A one-dimensional mixture of one Bose gas and two Fermi gases with contact repulsion

Spinless particles fill an infinite line, with ħ = 1, total density 1 and pair potentials λc δ(x − x′). We bound the ground-state energy per particle, E, at λ = 0.05, 0.1, 1 and 5.

Species | Density | Mass | c with A | c with B | c with C
A (boson) | 0.1 | 1 | 4 | 1 | 0
B (fermion) | 0.7 | 1 | 1 | – | 3
C (fermion) | 0.2 | 1 | 0 | 3 | –

Bounds on E and e(γ) are rounded outwards (lower ones down, upper ones up). Gaps come from the printed numbers.

A Lieb–Liniger gas of density n, inverse mass μ and coupling g has the energy density μn³e(γ)/2, with γ = g/(μn). Here e rises from γ at weak coupling to π²/3, and is enclosed from its integral equation, at the unrounded γ. The lowest state of any symmetry is bosonic, so this is a lower bound for any set of species that share μ and g. Split H into such pieces, where the μ's of those that hold a species add to at most its 1/mass, and the g's of those that hold a pair to at most its λc. The pieces' energies add to a lower bound. Like fermions never meet, so their coupling counts as ∞.

λ | Piece | n | μ | g | γ | e(γ) ≥ | Energy
0.05 | AB | 0.8 | 0.0032 | 0.05 | 19.5 | 2.7126 | 0.00222
0.05 | BC | 0.9 | 0.017 | 0.15 | 9.80 | 2.2967 | 0.01423
0.05 | A | 0.1 | 0.9968 | 0.15 | 1.50 | 0.86422 | 0.00043
0.05 | B | 0.7 | 0.9798 | ∞ | ∞ | 3.2898 | 0.55280
0.05 | C | 0.2 | 0.983 | ∞ | ∞ | 3.2898 | 0.01294
So E ≥ 0.5826.
0.1 | AB | 0.8 | 0.0064 | 0.1 | 19.5 | 2.7126 | 0.004444
0.1 | BC | 0.9 | 0.034 | 0.3 | 9.80 | 2.2967 | 0.028463
0.1 | A | 0.1 | 0.9936 | 0.3 | 3.02 | 1.3571 | 0.000674
0.1 | B | 0.7 | 0.9596 | ∞ | ∞ | 3.2898 | 0.541407
0.1 | C | 0.2 | 0.966 | ∞ | ∞ | 3.2898 | 0.012712
So E ≥ 0.5877.
1 | AB | 0.8 | 0.064 | 1 | 19.5 | 2.712 | 0.0444
1 | BC | 0.9 | 0.34 | 3 | 9.80 | 2.296 | 0.2845
1 | A | 0.1 | 0.936 | 3 | 32.1 | 2.916 | 0.0014
1 | B | 0.7 | 0.596 | ∞ | ∞ | 3.289 | 0.3362
1 | C | 0.2 | 0.66 | ∞ | ∞ | 3.289 | 0.0087
So E ≥ 0.675.
5 | AB | 0.8 | 0.076 | 5 | 82.2 | 3.135 | 0.0610
5 | BC | 0.9 | 0.924 | 15 | 18.0 | 2.672 | 0.8999
5 | A | 0.1 | 0.924 | 15 | 162 | 3.210 | 0.0015
5 | C | 0.2 | 0.076 | ∞ | ∞ | 3.289 | 0.0010
So E ≥ 0.963.

From above, a group of species shares one Lieb–Liniger wavefunction, with μ averaged over its particles and g over its pairs. Groups that overlap are independent, and add the mean field λc n n′ for each two of their species. Separate domains divide the line; n is then the density inside one, and its energy is weighted by its share.

λ | Group | Domain (share) | n | μ | g | γ | e(γ) ≤ | Energy
0.05 | A | 1 (1) | 0.1 | 1 | 0.2 | 2.00 | 1.05034 | 0.000525
0.05 | B | 1 (1) | 0.7 | 1 | ∞ | ∞ | 3.28987 | 0.564213
0.05 | C | 1 (1) | 0.2 | 1 | ∞ | ∞ | 3.28987 | 0.013159
Mean field adds 0.024500, so E ≤ 0.6024.
0.1 | A | 1 (1) | 0.1 | 1 | 0.4 | 4.00 | 1.585 | 0.00079
0.1 | B | 1 (1) | 0.7 | 1 | ∞ | ∞ | 3.290 | 0.56424
0.1 | C | 1 (1) | 0.2 | 1 | ∞ | ∞ | 3.290 | 0.01316
Mean field adds 0.04900, so E ≤ 0.6272.
1 | A | 1 (1) | 0.1 | 1 | 4 | 40.0 | 2.985 | 0.0015
1 | B | 1 (1) | 0.7 | 1 | ∞ | ∞ | 3.290 | 0.5642
1 | C | 1 (1) | 0.2 | 1 | ∞ | ∞ | 3.290 | 0.0132
Mean field adds 0.4900, so E ≤ 1.069.
5 | A | 1 (0.23) | 10/23 | 1 | 20 | 46.0 | 3.0221 | 0.0286
5 | C | 1 (0.23) | 20/23 | 1 | ∞ | ∞ | 3.2899 | 0.2488
5 | B | 2 (0.77) | 10/11 | 1 | ∞ | ∞ | 3.2899 | 0.9516
So E ≤ 1.229.

Method | λ = 0.05 | λ = 0.1 | λ = 1 | λ = 5
E ≥, pieces of one species (0.02 s per λ) | 0.5778 | 0.5781 | 0.578 | 0.578
E ≥, pieces of up to two species (0.04 s) | 0.5826 | 0.5877 | 0.675 | 0.963
E ≥, pieces of up to three species (0.04 s) | 0.5826 | 0.5877 | 0.675 | 0.963
E ≤, all independent | 0.6024 | 0.6272 | 1.069 | 3.029
E ≤, one group | 1.6450 | 1.6450 | 1.645 | 1.645
E ≤, all apart | 1.2946 | 1.3324 | 1.520 | 1.614
E ≤, best grouping | 0.6024 | 0.6272 | 1.069 | 1.229
best gap/upper bound | 3.3% | 6.3% | 37% | 22%